A two-dimensional donor with Rashba and Dresselhaus couplings, in an in-plane Zeeman field

In effective atomic units, H = ½p² + 1.25σ_xp_y − 0.75σ_yp_x − 0.25σ_x − 1/r, with Pauli matrices σ. The Rashba and Dresselhaus constants are 1 and 0.25, with x along [110]. Enclose E, the lowest level with even parity under x → −x combined with σ_x, in the 2D continuum.

Bounds are rounded outwards (lower ones down, upper ones up). Gaps and percentages come from the printed numbers.

Without the attraction, H₀ has the lowest band ½p² − √((1.25p_y − 0.25)² + (0.75p_x)²). At its minimum the spin lies along the field, and the energy is E₀ = −1.25²/2 − 0.25 = −33/32. Below, a label (m, spin) stands for its normalized projection on the mirror sector, so that m = 0 with ↑ has the spinor (|↑⟩ + |↓⟩)/√2.

Absorbing the coupling into a matrix gauge field costs at most (0.5625 + 1.5625)/2, so the diamagnetic inequality gives E ≥ −2 − 1.0625 − 0.25 = −3.3125. Giving 0.305p² to the attraction puts its lowest level in this sector, n = 1/2, at −2/0.61. Then the band of H₀ − 0.305p² starts at −1.25²/0.78 − 0.25 = −703/312. Together, E ≥ −5.532. From above, the trial function e^(−λr) with n, m, spin = 1/2, 0, ↑ has ⟨H⟩ = 0.5λ² − 2λ − 0.25, and λ = 2 gives E ≤ −2.25.

To prove E ≥ ε, show that H − ε has no negative eigenvalue. For a share t of the kinetic energy, write H − ε = [t(p² + λ²)/2 − 1/r] + W. The bracket is diagonal in the Sturmians, which are Coulomb functions with the common exponent λ and ⟨1/r⟩ = 1. Its entries are tλn − 1, with n = radial nodes + |m| + ½, so only the first few are negative. If W ≥ 0, then W ≥ WP(PWP)⁻¹PW for any projector P (Aronszajn), and with P on a few Sturmians that leaves a finite matrix. For one function φ, with w = ⟨s, Wφ⟩ on each Sturmian s, the determinant changes sign, so that one negative eigenvalue is lifted, if ⟨φ, Wφ⟩ + Σw²/(tλn − 1) < 0. Sturmians left out of a table have w = 0.

Take t = 0.53, λ = 2.5 and ε = −3.58. Then the band of H₀ − 0.265p² starts at −1.25²/0.94 − 0.25 = −719/376. That is at least ε + tλ²/2 = −1.92375, so W ≥ 0. For the single Sturmian φ with n, m, spin = 1/2, 0, ↑,
  Wφ = [0.5875/r + 0.455 + 1.25σ_xp_y − 0.75σ_yp_x − 0.25σ_x]φ.
The table has each operator's element between s and φ at λ = 1. By scaling, w is their sum with the weights 0.455/2.5 = 0.182, 1.25, −0.75 and −0.25/2.5 = −0.1, plus 0.5875 for s = φ.
s (n, m, spin) | overlap | σ_xp_y | σ_yp_x | σ_x | w | tλn − 1 | w²/(tλn − 1)
1/2, 0, ↑ | 1/2 | 0 | 0 | 1/2 | 0.62850 | −0.3375 | −1.1704
3/2, 0, ↑ | −1/2 | 0 | 0 | −1/2 | −0.041000 | 0.9875 | 0.00170
3/2, 1, ↑ | 0 | √2/4 | √2/4 | 0 | 0.17678 | 0.9875 | 0.031647
3/2, 1, ↓ | 0 | √2/4 | −√2/4 | 0 | 0.70711 | 0.9875 | 0.50633
The last column and ⟨φ, Wφ⟩ = 0.62850 add up to −0.0022 < 0. That lifts the bracket's only negative entry, so E ≥ −3.58.

A mixture φ = Σ c·s does better, at t = 0.47, λ = 2.5 and ε = −3.25. Then the band of H₀ − 0.235p² starts at −1.25²/1.06 − 0.25 = −731/424. That covers ε + tλ²/2 = −1.78125. With ⟨X⟩ for ⟨s, Xφ⟩ at λ = 2.5,
  w = ⟨s, Wφ⟩ = 1.325·n·c + 0.125⟨1⟩ + 1.25⟨σ_xp_y⟩ − 0.75⟨σ_yp_x⟩ − 0.25⟨σ_x⟩.
s (n, m, spin) | c | ⟨1⟩ | ⟨σ_xp_y⟩ | ⟨σ_yp_x⟩ | ⟨σ_x⟩ | w | tλn − 1 | w²/(tλn − 1)
1/2, 0, ↑ | 20 | 4.0000 | −2.1213 | 1.4142 | 4.0000 | 9.0377 | −0.4125 | −198.01
3/2, 0, ↑ | 0 | −4.0000 | 0 | 0 | −4.0000 | 0.50000 | 0.7625 | 0.328
3/2, 1, ↑ | −1 | −0.60000 | 7.0711 | 7.0711 | −3.0000 | 2.2231 | 0.7625 | 6.4815
3/2, 1, ↓ | −5 | −3.0000 | 7.0711 | −7.0711 | −0.60000 | 3.9797 | 0.7625 | 20.771
5/2, 0, ↑ | 0 | 0 | 2.1213 | −1.4142 | 0 | 3.7123 | 1.9375 | 7.1129
5/2, 1, ↑ | 0 | 0.34641 | 0 | 0 | 1.7321 | −0.38972 | 1.9375 | 0.0784
5/2, 1, ↓ | 0 | 1.7321 | 0 | 0 | 0.34641 | 0.12991 | 1.9375 | 0.00871
5/2, 2, ↑ | 0 | 0 | −4.3301 | −4.3301 | 0 | −2.1651 | 1.9375 | 2.4194
5/2, 2, ↓ | 0 | 0 | −0.86603 | 0.86603 | 0 | −1.7321 | 1.9375 | 1.55
Here Σ cw = 158.6 and the last column sums to −159.3. Their total is negative, so E ≥ −3.25.

Now P takes all Sturmians with n ≤ N. The upper bound is Rayleigh–Ritz's in the same shells, with its own λ, and both are checked in interval arithmetic.
N | functions | λ | t | lower | upper | gap/binding | seconds, given λ
1/2 | 1 | 2.6 | 0.51 | −3.58 | −2.25 | 0.61 | 0.009
3/2 | 4 | 2.5 | 0.47 | −3.232 | −3.124 | 0.050 | 0.009
5/2 | 9 | 2.5 | 0.47 | −3.1973 | −3.1859 | 0.0053 | 0.009
9/2 | 25 | 2.5 | 0.47 | −3.194020 | −3.193936 | 3.9e-5 | 0.01
13/2 | 49 | 2.5 | 0.47 | −3.19399784 | −3.19399728 | 2.6e-7 | 0.01
The binding energy obeys 2.16274728 ≤ E₀ − E ≤ 2.16274784, and relative gaps use its lower end. The earlier lower bounds fall short of the best upper one by 5.5% (diamagnetic inequality), 108% (shared kinetic energy), 18% (one-function projection) and 2.6% (mixture).

Perturbation theory from −2 adds −0.25 at first order, and −1.0625 (|m| = 1) at second order. Its total, −3.313, is below the best lower bound by 5.5% of the binding energy.

Keeping only the lowest angular momenta, at N = 9/2 and the same λ, with t searched afresh:
max abs(m) | its weight in ψ at N = 13/2 (uncertified) | lower | upper
0 | 0.7872 | −3.57 | −2.24
1 | 0.2029 | −3.212 | −3.159
2 | 0.0090 | −3.1953 | −3.1906
3 | 7.9e-4 | −3.194065 | −3.19380

The best Ritz function's moments (uncertified), with the first trial's in brackets, are ⟨1/r⟩ ≈ 4.13 (4.00), ⟨r⟩ ≈ 0.477 (0.500), ⟨σ_xp_y⟩ ≈ −1.16 (0), ⟨σ_yp_x⟩ ≈ 0.454 (0) and ⟨σ_x⟩ ≈ 0.933 (1.00).

Other levels, bounded the same way:
sector | level | lower | upper | level − E ≥ | ≤
odd mirror parity | 1 | −2.7389 | −2.7387 | 0.4550 | 0.4553

The sector's lowest level of H + gσ_x is concave in g, and its slope is the mean ⟨σ_x⟩. So the chords between lower bounds at ±g and E ≤ −3.19399728 enclose that mean.
g | lower at g | lower at −g | mean ≥ | ≤
0.07 | −3.12884277 | −3.25947466 | 0.9307 | 0.9354
0.007 | −3.18746725 | −3.20053165 | 0.93286 | 0.93349
0.0008 | −3.19325133 | −3.19474440 | 0.9324 | 0.9339